Bound states of a network with eight attractive vertices and two leads

The wires are AB, AC, BD, DE, DF, DG, DI, EF, GH, GI, HJ of length 1. Half-infinite leads start at B and G. A continuous ψ has the energy ∫ψ′² + Σαψ(vertex)², with α = −1 at B, C and E; α = −1/2 at F, G, H, I and J; α = 0 at D; α = 1 at A. Count the levels λ = −κ² below the continuum, and bound them.

Bounds on λ and κ are rounded outwards (lower ones down, upper ones up), and for the supersolution κ coth κℓ is rounded down and κ/sinh κℓ up. Percentages and factors come from the printed bounds, and are rounded up.

For given vertex values, named after the vertices, the least energy is approached with ψ linear on the wires and nearly constant on the leads:

3A² + B² + 5D² + E² + 3F²/2 + 5G²/2 + 3H²/2 + 3I²/2 + J²/2 − 2AB − 2AC − 2BD − 2DE − 2DF − 2DG − 2DI − 2EF − 2GH − 2GI − 2HJ
= (1/2)(J − 2H)² − (1/2)(H + 2G)² + 3(A − B/3 − C/3)² − (1/3)(C + B)² + (B − D)² + (E − D − F)² + (1/2)(F − 4D)² − 5(D + G/5 + I/5)² + (47/10)(G − 8I/47)² + (147/94)I².

With three negative squares, there are exactly three negative levels.

Cutting every wire at its midpoint lowers all levels, and forcing ψ = 0 at a vertex's neighbours raises the lowest. Either way, each attractive vertex is left at the centre of a star, whose κ solves one equation.

vertex | cut star | pinned star
B | κ[1 + 2 tanh(κ/2)] = 1, κ ≤ 0.624 | unbound: Σ1/ℓ = 2 ≥ 1
C | κ[tanh(κ/2)] = 1, κ ≤ 1.544 | unbound: Σ1/ℓ = 1 ≥ 1
E | κ[2 tanh(κ/2)] = 1, κ ≤ 1.044 | unbound: Σ1/ℓ = 2 ≥ 1
F, H, I | κ[2 tanh(κ/2)] = 1/2, κ ≤ 0.723 | unbound: Σ1/ℓ = 2 ≥ 1/2
G | κ[1 + 3 tanh(κ/2)] = 1/2, κ ≤ 0.335 | unbound: Σ1/ℓ = 3 ≥ 1/2
J | κ[tanh(κ/2)] = 1/2, κ ≤ 1.044 | unbound: Σ1/ℓ = 1 ≥ 1/2

So λ₁ ≥ −2.39. No pinned star binds, though the network does.

For given vertex values, the least energy plus κ²∫ψ² is a quadratic form. Its matrix Q has the diagonal α + κ×(leads) + Σκ coth κℓ and the off-diagonals −κ/sinh κℓ. At κ = 0.89, (κ coth κℓ, κ/sinh κℓ) is (1.251, 0.880) for ℓ = 1. Rounded down and applied to (29, 13, 102, 5, 6, 5, 3, 4, 4, 5), Q gives

A: 3.502×29 − 0.880×(13 + 102) = 0.358
B: 2.392×13 − 0.880×(29 + 5) = 1.176
C: 0.251×102 − 0.880×29 = 0.082
D: 6.255×5 − 0.880×(13 + 6 + 5 + 3 + 4) = 3.995
E: 1.502×6 − 0.880×(5 + 5) = 0.212
F: 2.002×5 − 0.880×(5 + 6) = 0.33
G: 4.143×3 − 0.880×(5 + 4 + 4) = 0.989
H: 2.002×4 − 0.880×(3 + 5) = 0.968
I: 2.002×4 − 0.880×(5 + 3) = 0.968
J: 0.751×5 − 0.880×4 = 0.235

Such a positive vector with no negative row (a supersolution) makes Q positive semidefinite, so λ₁ ≥ −0.7921. In general Q has one negative pivot for each level below −κ². Take the pivots from A to J.

At κ = 0.884 they are 3.50, 2.16, 0.0031, 3.27, 1.26, 0.765, 3.58, 1.78, 0.814, 0.275, and at 0.883 the negative one is I's −2.0, so −0.7815 ≤ λ₁ ≤ −0.7796.
At κ = 0.661 they are 3.28, 1.68, −0.164, 5.32, 1.12, 0.553, 3.21, 1.51, 0.786, 0.00053, and at 0.66 the negative ones are C's −0.16 and J's −0.0016, so −0.4370 ≤ λ₂ ≤ −0.4356.
At κ = 0.485 they are 3.15, 1.35, −0.280, 4.86, 0.964, 0.086, 0.957, 0.688, −26.7, 0.00018, and at 0.484 the negative ones are C's −0.28, I's −34 and J's −0.0018, so −0.23523 ≤ λ₃ ≤ −0.23425.

Against those upper bounds, κ² of the deepest cut stars overstates the binding energies by at most a factor of 3.1, a factor of 2.6 and a factor of 4.7, and the supersolution, with κ set just above the numerical ground state's, overstates the first by at most 1.7%.

With R the inverse of the zero-energy form's matrix, changing one α by −1/Rᵥᵥ makes that form singular, and a level passes through zero.

vertex | α | Rᵥᵥ | the count becomes
A | 1 | 0 | 3 for every α
B | −1 | 124/147 | 4 for α < −271/124 ≈ −2.19
C | −1 | −317/147 | 2 for α ≥ −170/317 ≈ −0.536
D | 0 | −23/147 | 2 for α ≥ 147/23 ≈ 6.39
E | −1 | −134/147 | 2 for α ≥ 13/134 ≈ 0.0970
F | −1/2 | −74/147 | 2 for α ≥ 55/37 ≈ 1.49
G | −1/2 | 34/147 | 4 for α < −82/17 ≈ −4.82
H | −1/2 | −158/147 | 2 for α ≥ 34/79 ≈ 0.430
I | −1/2 | 94/147 | 4 for α < −97/47 ≈ −2.06
J | −1/2 | −338/147 | 2 for α ≥ −11/169 ≈ −0.0651